Frustrating spins 1/2 on a triangulated polyhedron with 10 vertices

All 10 sites have spin s = 1/2. H = Σ J Sᵢ·Sⱼ over 24 bonds:
J = 1 on 1–3, 1–8, 2–3, 2–8, 3–4, 3–5, 3–6, 4–9, 5–9, 6–8, 6–9, 7–8, 7–9, 8–10, 9–10
J = x on 1–2, 2–6, 3–8, 3–9, 4–5, 5–6, 6–7, 7–10, 8–9
As x rises from 0, bound the first point x* at which the ground state's total spin changes.

Bounds are rounded outwards (lower ones down, upper ones up), and the intercepts and slopes of the states' lines are rounded up. Percentages come from the printed bounds.

Write H = A + xB. For x ≤ 0, Lieb–Mattis applies to the sublattices {1,2,4,5,6,7,10} and {3,8,9}, of spins 7×1/2 = 7/2 and 3×1/2 = 3/2, so S = 2. Let E be the lowest energy with S = 2, and F that of the other 5 sectors. Certified diagonalization (<0.1 s) gives, at x = 0:
S | multiplets | energy ≥ | slope ⟨B⟩ ≤
0 | 42 | −3.446 | 1.335
1 | 90 | −4.297 | 1.786
2 | 75 | −5.159 | 2.111
3 | 35 | −2.877 | 2.154
4 | 9 | 0.131 | 2.214
5 | 1 | 3.749 | 2.251

Split B into solvable pieces, with S(…) summing spins:
  S₂·S(1,6) ≥ −(1/2)×(1 + 1) = −1; likewise S₅·S(4,6) and S₇·S(6,10)
  0.5 S(3,8,9)² ≥ 0.5×(1/2)×(3/2) = 0.375
Subtract the squares' s(s+1) terms, 1.5×0.75 = 1.125. So B ≥ −3×1 + 0.375 − 1.125 = −3.75. By Weyl, F ≥ −4.297 − 3.75x while E's state at x = 0 gives E ≤ −5.158 + 2.111x, so x* ≥ 0.861/5.861 ≥ 0.146.

E and F are concave, so they lie above their chords and below their states' lines ⟨A⟩ + x⟨B⟩. The spin holds while one of E's lines is under F's chords, and has changed once one of F's lines is under E's chords. A coarse scan first finds the spin changed at x = 1, so start there.
x = 1: E ≥ −3.155 with line −4.94 + 1.787x, and F ≥ −4.5 (S = 0) with line −1.516 − 2.983x.
  −5.158 + 2.111x minus F's chord is −0.861 at 0 and 1.453 at 1, so x* ≥ 1×0.861/2.314 ≥ 0.37.
  −1.516 − 2.983x minus E's chord is 3.643 at 0 and −1.344 at 1, so x* ≤ 1×3.643/4.987 ≤ 0.74.
x = 0.5: E ≥ −4.122 with line −5.135 + 2.027x, and F ≥ −3.991 (S = 1) with line −3.958 − 0.062x.
  [0, 0.5] is safe: at worst, at 0.5, −4.121 < −3.991.
  −5.135 + 2.027x minus F's chord is −0.1305 at 0.5 and 1.392 at 1, so x* ≥ 0.5 + 0.5×0.1305/1.5225 ≥ 0.542.
  −3.958 − 0.062x minus E's chord is 0.133 at 0.5 and −0.865 at 1, so x* ≤ 0.5 + 0.5×0.133/0.998 ≤ 0.567.
x = 0.58: E ≥ −3.9607 with line −5.1242 + 2.0062x, and F ≥ −3.9973 (S = 1) with line −3.9289 − 0.1179x.
  −5.1242 + 2.0062x minus F's chord is −0.1301 at 0.5 and 0.036696 at 0.58, so x* ≥ 0.5 + 0.08×0.1301/0.166796 ≥ 0.5623.
  −3.9289 − 0.1179x minus E's chord is 0.13415 at 0.5 and −0.036582 at 0.58, so x* ≤ 0.5 + 0.08×0.13415/0.170732 ≤ 0.5629.

So 0.5623 ≤ x* ≤ 0.5629. The width is 0.11% of the lower end, and Weyl's bound reached 26% of that end. To first order in x, S = 0 would cross at (−3.446 + 5.159)/(2.111 − 1.335) ≈ 2.21. Classical spins start to cant near 0.553. Further diagonalization finds a ground state with S = 1 at x = 0.564; S = 0 at x = 1, 1.5, 2, 3, 5 and 10.